SU(3) electrons at fillings 1/3, 4/5 and 11/10 of the lowest Landau level, with softened Coulomb repulsion

Electrons with three degenerate flavours on the infinite plane are confined to the lowest Landau level, with ν particles per flux quantum. Lengths are in magnetic lengths ℓ, and energies in e²/ℓ. The Coulomb law is softened over a length 0.5. The pair potential is v(r) = 1/√(r² + 0.25), with transform v̂(k) = 2π exp(−0.5k)/k. We bound ε, the least interaction energy per particle less the uniform mean field, over all flavour states, in this projected model.

Bounds are rounded outwards: lower ones and their terms down, and upper ones (the trial states' energies) up. Gaps and percentages come from the printed numbers.

The guiding centres Rⱼ have a structure factor s = ⟨|Σⱼ exp(ik·Rⱼ)|²⟩/N ≥ 0, averaged over angles and without the mean density's peak. Write x = k² and [f] = ∫s f exp(−x/2) dx. A particle has on average aₘ = 2ν − 2(−1)ᵐ + [Lₘ] ≥ 0 partners of relative angular momentum m, with Laguerre's Lₘ(x). Swapping a pair's flavours gives −(−1)ᵐ, so the SU(3) generators' structure factor, also nonnegative, has moments [Lₘ]′ = 16/3 − (4/3)aₘ for even m and −16/3 + (2/3)aₘ for odd m. With U = v̂/(4π), ε = ε₀ + [U]/2, where ε₀ = −½∫U exp(−x/2) dx = −0.43819, rounded down. Since s ≥ 0, any W ≤ U has [W] ≤ [U], and any Y ≥ 0 has [Y] ≥ 0. A certificate is a W whose moment the constraints bound from below. Interval arithmetic proves each inequality for all x > 0.

ν = 1/3.
W = 0.197L₀ + 0.038L₁ = 0.235 − 0.038x ≤ U

x | 0.5 | 1 | 2 | 3 | 4 | 7 | 10 | 15
U | 0.4965 | 0.3033 | 0.1743 | 0.1214 | 0.0920 | 0.0503 | 0.0325 | 0.0186
W | 0.2160 | 0.1970 | 0.1590 | 0.1210 | 0.0830 | −0.0310 | −0.1450 | −0.3350

So [W] = 0.318 − 0.47ν + 0.197a₀ + 0.038a₁, and ε ≥ −0.43819 + 0.08066 = −0.35753.

ν = 4/5.
W = 0.05181L₀ + 0.00074L₃ = 0.05255 − 0.00222x + 0.00222x²/2 − 0.00074x³/6 ≤ U

x | 0.5 | 1 | 2 | 4 | 7.7 | 10 | 15
U | 0.4965 | 0.3033 | 0.1743 | 0.0920 | 0.0450 | 0.0325 | 0.0186
W | 0.0517 | 0.0513 | 0.0516 | 0.0535 | 0.0450 | 0.0180 | −0.1473

So [W] = 0.10214 − 0.1051ν + 0.05181a₀ + 0.00074a₃, and ε ≥ −0.43819 + 0.00903 = −0.42916.

ν = 11/10. No short certificate was found that gains much.

Upper bounds come from Hartree–Fock states with full flavours and one partly filled. Uniform occupation f of a flavour gives its particles fε₀.

State | ν = 1/3 | ν = 4/5 | ν = 11/10
uniform occupation | −0.1460 | −0.3505 | −0.4023
stripes | −0.2908 (period 4.4) | −0.3888 (period 5.1) | −0.4148 (period 6.8)
triangular Wigner crystal | −0.3159 | −0.3976 (of holes) | −0.4178
triangular crystal of 2-particle bubbles | −0.2852 | −0.3803 (of holes) | −0.4078

Optimized lower bounds follow, first from the pair constraints up to a given m, and last with one group of them left out.

Constraints | ν = 1/3 | ν = 4/5 | ν = 11/10 | Time
s ≥ 0 alone | −0.4382 | −0.4382 | −0.4382 | –
m ≤ 1 | −0.3573 | −0.4317 | −0.4382 | 0.04 s
m ≤ 3 | −0.3486 | −0.4292 | −0.4382 | 0.05 s
m ≤ 5 | −0.3486 | −0.4284 | −0.4382 | 0.05 s
m ≤ 7 | −0.3486 | −0.4284 | −0.4382 | 0.06 s
m ≤ 11 | −0.3483 | −0.4283 | −0.4382 | 0.09 s
m ≤ 15 | −0.3483 | −0.4282 | −0.4382 | 0.1 s
m ≤ 19 | −0.3483 | −0.4282 | −0.4382 | 0.2 s
m ≤ 18 without aₘ ≥ 0 | −0.4382 | −0.4382 | −0.4382 | –
m ≤ 19 without the flavour channel | −0.3483 | −0.4283 | −0.4382 | –

With gaps relative to the best trial energy:
At ν = 1/3, −0.3483 ≤ ε ≤ −0.3159 (10%); at maximal polarization, the pair constraints of the one partly filled flavour give ε ≥ −0.3474.
At ν = 4/5, −0.4282 ≤ ε ≤ −0.3976 (7.7%); at maximal polarization, the pair constraints of the one partly filled flavour give ε ≥ −0.4013.
At ν = 11/10, −0.4382 ≤ ε ≤ −0.4178 (4.9%); at maximal polarization, the pair constraints of the one partly filled flavour give ε ≥ −0.4183.

The first amplitudes at the relaxations' optima are uncertified, and 0 means under 0.0005. They're left out for ν = 11/10.

m | 0 | 1 | 2 | 3 | 4 | 5 | 6 | 7
pseudopotential Vₘ | 0.683 | 0.424 | 0.326 | 0.274 | 0.240 | 0.217 | 0.199 | 0.185
ν = 1/3: aₘ with pair constraints | 0 | 0 | 0 | 0 | 0.49 | 5.36 | 0.12 | 0
in the best trial state | 0 | 0.28 | 0 | 1.40 | 0 | 2.08 | 0 | 1.52
ν = 4/5: aₘ with pair constraints | 0 | 1.15 | 4.73 | 0 | 0 | 0.76 | 1.81 | 7.11
in the best trial state | 0 | 3.00 | 0 | 3.04 | 0 | 3.18 | 0 | 3.35